A two-dimensional donor in a lens-shaped cavity and an electric field

Hard parabolas keep an electron to r + z < 2 and r − z < 4, with H = −½∇² − 1/r − 0.2z, in effective atomic units. Enclose E, the lowest level that is odd in y, in the continuum (y, z) plane.

Bounds are rounded outwards (lower ones down, upper ones up), as are the least and greatest ratios before they are added. Gaps come from the printed numbers.

The cavity runs from z = −2 to 1, so the free atom gives E ≥ −2/9 − 0.2.

With ξ = r + z, η = r − z and ψ = y f(ξ)g(η), r(H − ε)ψ/ψ = α(ξ) + β(η) − 1, where
  αf = −ξf″ − 1.5f′ + (−0.05ξ² − ½εξ)f,
  βg = −ηg″ − 1.5g′ + (0.05η² − ½εη)g.
For positive f and g that vanish at the wall, min α + min β ≥ 1 proves E ≥ ε, and max α + max β ≤ 1 proves E ≤ ε, since (H − ε)ψ/ψ then has one sign (Barta). Put ξ = 2t in f and η = 4t in g, with derivatives in t from now on. When a quotient's numerator and denominator are expanded in t^j(1 − t)^(n − j), it is a weighted mean of the ratios of their coefficients.

At ε = 0.99:
  αf = −½t f″ − 0.75f′ − (0.99t + 0.2t²)f, and a finite α needs f″(1) = −(3/2)f′(1),
  f = (1 − t)(19 − 4t − 4t² + t³) = 19 − 23t + 5t³ − t⁴,
  α = (17.25 − 1.56t − 8.84t² + 4.76t³ − 0.19t⁴ − 0.2t⁵)/(19 − 4t − 4t² + t³),
  with ratios 17.25/19 ≈ 0.9079, 84.69/91 ≈ 0.9307, 157.42/170 ≈ 0.9260, 141.38/155 ≈ 0.9121, 62.82/69 ≈ 0.9104, 11.22/12 ≈ 0.9350.
  βg = −0.25t g″ − 0.375g′ − (1.98t − 0.8t²)g, and a finite β needs g″(1) = −(3/2)g′(1),
  g = (1 − t)(9 + 6t − 7t² − 3t³ + 4t⁴ − t⁵) = 9 − 3t − 13t² + 4t³ + 7t⁴ − 5t⁵ + t⁶,
  β = (1.125 − 0.445t + 2.195t² − 5.965t³ + 10.09t⁴ − 10.32t⁵ + 5.18t⁶ − 0.8t⁷)/(9 + 6t − 7t² − 3t³ + 4t⁴ − t⁵),
  with ratios 1.125/9 ≈ 0.1250, 7.43/69 ≈ 0.1077, 23.15/218 ≈ 0.1062, 37.71/367 ≈ 0.1028, 38.655/357 ≈ 0.1083, 23.06/202 ≈ 0.1142, 7.13/62 ≈ 0.1150, 1.06/8 ≈ 0.1325.
Since 0.907 + 0.102 > 1, E ≥ 0.99.

At ε = 1.2:
  αf = −½t f″ − 0.75f′ − (1.2t + 0.2t²)f,
  f = (1 − t)(12 − t − 4t² + t³) = 12 − 13t − 3t² + 5t³ − t⁴,
  α = (9.75 + 2.85t − 10.2t² + 5t³ − 0.4t⁴ − 0.2t⁵)/(12 − t − 4t² + t³),
  with ratios 9.75/12 ≈ 0.8125, 51.6/59 ≈ 0.8746, 98.7/112 ≈ 0.8813, 89/103 ≈ 0.8641, 39.15/46 ≈ 0.8511, 6.8/8 ≈ 0.8500.
  βg = −0.25t g″ − 0.375g′ − (2.4t − 0.8t²)g,
  g = (1 − t)(3 + 7t − 8t² + 2t³) = 3 + 4t − 15t² + 10t³ − 2t⁴,
  β = (−1.5 + 10.05t − 23.4t² + 24.8t³ − 11.2t⁴ + 1.6t⁵)/(3 + 7t − 8t² + 2t³),
  with ratios −1.5/3 ≈ −0.5000, 2.55/22 ≈ 0.1159, 1.8/50 ≈ 0.0360, −0.1/50 ≈ −0.0020, 0.9/23 ≈ 0.0391, 0.35/4 ≈ 0.0875.
Since 0.882 + 0.116 < 1, E ≤ 1.2.

Polynomials fitted to flatten α and β do better, and are checked exactly. Numerical solutions guide the fits and each ε. The ranges are taken at ε ≈ E, and gaps are relative to the rise 1.24 above the free level. Degree 2 gave no enclosure.
degree | range of α | range of β | lower | upper | relative gap | seconds
3 | 0.14 | 0.38 | 0.84 | 1.59 | 0.60 | 0.2
4 | 0.015 | 0.041 | 0.986 | 1.049 | 0.051 | 0.2
6 | 1.1e-4 | 5.3e-4 | 1.02023 | 1.02091 | 5.5e-4 | 0.1
8 | 4.3e-7 | 2.4e-5 | 1.020554 | 1.020580 | 2.1e-5 | 0.2
11 | 4.2e-11 | 8.9e-9 | 1.0205667641 | 1.0205667735 | 7.6e-9 | 0.2
α and β approach the separation constants 0.9102 and 0.0898 (uncertified).

Varying the coefficient of z:
coefficient of z | lower | upper
0.2 | 0.81039 | 0.81040
0 | 0.91907 | 0.91908
−0.2 | 1.02056 | 1.02057
−0.4 | 1.11485 | 1.11486
E is concave in that coefficient, so at −0.2 the chords give −0.508 ≤ ⟨z⟩ ≤ −0.471.